Contact wells on a line

(a) A particle on the line has H = −d²/dx² − Σgᵢδ(x − xᵢ) (ħ²/2m = 1), with g = (1, 2) at the points 0, 2. Enclose the lowest energy E₀.
(b) As in (a), with g = (1, 3).

Bounds are rounded outwards (lower ones down, upper ones up). Gaps and percentages come from the rounded numbers as printed.

(a) At fixed values v on the wells, the least ∫(ψ′² + κ²ψ²) is κv·Mv. A stretch of length L adds coth κL to M's diagonal at both ends and −1/sinh κL between them, and a half-line adds 1. So E₀ ≥ −κ² exactly when κM − diag g ≥ 0, and as no off-diagonal entry is positive it is enough that κ(Mv)ᵢ ≥ gᵢvᵢ for one positive v. Rational e^κ makes M rational.

κ = ln(7/2) gives (coth, 1/sinh) = (2417/2385, 392/2385) for L = 2. With v = (1, 1),
  (98/53) ln(7/2) ≥ 1, as (Mv)₁ = 4802/2385 − 392/2385 = 98/53
  (98/53) ln(7/2) ≥ 2, as (Mv)₂ = −392/2385 + 4802/2385 = 98/53
so E₀ ≥ −ln²(7/2) > −1.570.

κ = ln 3 gives (coth, 1/sinh) = (41/40, 9/40) for L = 2. With v = (1, 2),
  (63/40) ln 3 ≥ 1, as (Mv)₁ = 81/40 − 9/20 = 63/40
  (153/40) ln 3 ≥ 4, as (Mv)₂ = −9/40 + 81/20 = 153/40
so E₀ ≥ −ln²3 > −1.207.

κ = ln(11/4) gives (coth, 1/sinh) = (14897/14385, 3872/14385) for L = 2. Then v = (1, 3) has Mv = (17666/14385, 83974/14385), and κv·Mv = (17666/14385 + 83974/4795) ln(11/4) < 1 + 18 = Σgv². So E₀ ≤ −ln²(11/4) < −1.023.

So −1.207 ≤ E₀ ≤ −1.023, a gap of 18% of |E₀|. Numerically (uncertified) E₀ ≈ −1.0335. On the same scale the lower bounds −1.570 and −1.207 miss it by 52% and 17%, and the upper by 1.0%.

(b) κ = ln(9/2) gives (coth, 1/sinh) = (6577/6545, 648/6545) for L = 2. With v = (1, 10),
  (6642/6545) ln(9/2) ≥ 1, as (Mv)₁ = 13122/6545 − 1296/1309 = 6642/6545
  (130572/6545) ln(9/2) ≥ 30, as (Mv)₂ = −648/6545 + 26244/1309 = 130572/6545
so E₀ ≥ −ln²(9/2) > −2.2623.

κ = ln 4 gives (coth, 1/sinh) = (257/255, 32/255) for L = 2. Then v = (0, 1) has Mv = (−32/255, 512/255), and κv·Mv = (512/255) ln 4 < 3 = Σgv². So E₀ ≤ −ln²4 < −1.9218.

So −2.2623 ≤ E₀ ≤ −1.9218, a gap of 15% of |E₀|. Numerically (uncertified) E₀ ≈ −2.25553. On the same scale the lower bound misses it by 0.30%, and the upper by 15%.